A donor with mass ratio 5 in a magnetic field of 1.5, m = −1: finding a lower bound with a short, complete proof

An electron moves at distance r from a charge 1 fixed at the origin, and at distance ρ from the z axis. Its mass is 5 along z and 1 across, so throughout, the z terms of ∇² and of products of gradients are divided by 5. A magnetic field of strength 1.5 is parallel to z. In the symmetric gauge, and with spin left out, it adds 1.5²/8 times the squared distance from the axis, and 1.5/2 times the angular momentum about it. E is the lowest level with angular momentum −1 about the z axis. In the crystal's effective atomic units
  H = −∇²/2 + V, with V = −1/r − 3/4 + 9ρ²/32.
A large variational calculation gives a computed E, which guides the searches but is not used in the proofs. The task is to prove a lower bound without a basis set, and to find an upper bound.

The configurations are 0 ≤ ρ ≤ r. The lowest state is unique and has no nodes beyond those that its symmetry forces, so it is χ times a function of r and ρ, where χ = x − iy. As ∇²χ = 0, ∇²(χf) = χΔf, where Δf = ∇²f + 2∇χ·∇f/χ. Then
  |∇r|² = 1/5 + 4ρ²/(5r²), |∇ρ|² = 1, ∇r·∇ρ = ρ/r, Δr = 4/r − 4ρ²/(5r³), Δρ = 3/ρ.

The local energy of φ = χ exp(−S) is
  W = Hφ/φ = V + ΔS/2 − |∇S|²/2.
For any state ψ of this form, integration by parts gives ⟨ψ|H − W|ψ⟩ = ∫|∇ψ − ψ∇φ/φ|²/2 ≥ 0, so E ≥ inf W (Barta's inequality). Here S must be finite inside the region. It may have cusps, but no kink across a surface, which would add a delta function to W. To be checked by hand, the proof must be short, so allow at most 15 terms in the numerator of W minus a constant, as one fraction in r and ρ. Limits are for ε → 0⁺. Proved bounds are rounded outwards, the window comes from the printed bounds, and its percentage is rounded up.

A beam search adds simple terms to S one at a time, within that limit, with constants sized from the variational calculation. At each step it keeps up to three forms of S, judged by their gap to the computed E and the length of the numerator, and in all it tries about 35. The steps below retrace the start of the winning form, and show in hindsight that all but the last fall short of the final bound. Each new term is compared with others that are picked afterwards, from those that do clearly worse, or from the best few of those that are too long for the search.

Start with S = αr, for which
  W = (2α − 1)/r − 2αρ²/(5r³) − α²/10 − 3/4 − 2α²ρ²/(5r²) + 9ρ²/32.
A search over simple configurations finds one that bounds inf W from above.
  At r = 1/ε, ρ = 0 (far away, along the axis), W tends to W₁ = −α²/10 − 3/4.
So inf W ≤ W₁ = −3/4 − α²/10. Whatever the coefficients, that is at most −0.75.

Some candidates for a term βf, with all the coefficients optimized (computed):
  f | terms in the numerator | best β | inf W
  ρ³/r | 13 | no gain (meaning under about 1% of what is left to gain)
  r/(1 + ρ²) | 24 | no gain
  ρ² | 6 | 0.28 | −0.07
  r²ρ²/(3 + r²) | 29 | 0.25 | −0.03
  ln(5 + ρ²) | 13 | 1.6 | −0.22
  ρ | 7 | 0.22 | −0.31
The winning form has f = ρ², for which Δf = 8, so that S = αr + βρ².
The winning form has one more term, ρ⁴/r³, which raises inf W to about −0.002 (computed). But no short proof is found beyond this step, so stop here.
This step's optimum has α ≈ 0.625 and β ≈ 0.279. To leave room to round the coefficients, aim for E ≥ −0.1. The best bound proved along the way is E ≥ −0.01, with S = 25r/24 + ρ²/4 − ρ⁴/(3r³), but its proof is not short enough to check by hand.

Round the coefficients to fractions one at a time, optimizing the rest again. Repeat with larger denominators, and keep the shortest proof found. With S = 5r/8 + 7ρ²/24,
  ∂S/∂r = 5/8
  ∂S/∂ρ = 7ρ/12
  ΔS = 5/(2r) − ρ²/(2r³) + 7/3
Multiply W + 0.1 by D = 5760r³, which is positive, one part at a time:
  D(V + 0.1) = −5760r² − 3744r³ + 1620r³ρ²
  DΔS/2 = 7200r² − 1440ρ² + 6720r³
  D|∇S|²/2 = 225r(r² + 4ρ²) + 2100r²ρ² + 980r³ρ²
    = 225r³ + 900rρ² + 2100r²ρ² + 980r³ρ²
  N = D(W + 0.1) = 1440r² − 1440ρ² + 2751r³ − 900rρ² − 2100r²ρ² + 640r³ρ²
W is lowest near r = 1.6, ρ = 1.6, so try simple squares, including some that are small there, along with factors that can't be negative in any configuration, and choose among them by linear programming:
  N = 83rρ²(3 − 2r)² + 276rρ²(2 − r)² + 3(480 + 917r)(r² − ρ²) + 32r³ρ²
In the final forms, every term is a product of squares and of factors that are nonnegative in the allowed ranges, so W ≥ −0.1 everywhere, and E ≥ −0.1.

For an upper bound, try ψ = χP exp(−S), with S = αr and P a polynomial. With the parameters optimized (computed), a constant polynomial gives 0.184.
For one more term in it, eight candidates are tried. The best, and a few of those that do clearly worse, would give:
  r³: 0.108
  r²: 0.100
  r: 0.113
  ρ⁴: 0.159
Keep r².

Take S = 8r/3 and P = 1 + 3r². By the variational principle E ≤ ⟨WP² + |∇P|²/2⟩/⟨P²⟩, where ⟨X⟩ is the mean of X with weight |χ|² exp(−2S). Here
  W = V + ΔS/2 − |∇S|²/2 = 13/(3r) − 16ρ²/(15r³) − 263/180 − 128ρ²/(45r²) + 9ρ²/32
  P² = 1 + 6r² + 9r⁴
  |∇P|²/2 = 18r²/5 + 72ρ²/5
Averaged over directions with weight |χ|², ρ² → 4r²/5. The radial integral has the weight r⁴, with r from 0 to ∞. Every integrand is then a polynomial times an exponential, and ∫rⁿ exp(−kr) = n!/kⁿ⁺¹. This gives ⟨1/r⟩ = 4/3, ⟨ρ²/r³⟩ = 16/15, ⟨ρ²/r²⟩ = 4/5, ⟨r⟩ = 15/16, ⟨ρ²/r⟩ = 3/4, ⟨r²⟩ = 135/128, ⟨ρ²⟩ = 27/32, ⟨r³⟩ ≈ 1.384, ⟨rρ²⟩ = 567/512, ⟨r⁴⟩ ≈ 2.076, ⟨r²ρ²⟩ ≈ 1.661 and ⟨r⁴ρ²⟩ ≈ 5.256.
With the exact means, ⟨P²⟩ ≈ 26.02 and ⟨WP² + |∇P|²/2⟩ ≈ 2.649, which proves E ≤ 0.102.

Together, −0.1 ≤ E ≤ 0.102, a window of 0.202. The continuum for this symmetry starts at 0.75, so the state is bound, and the window is at most 32% of its binding energy.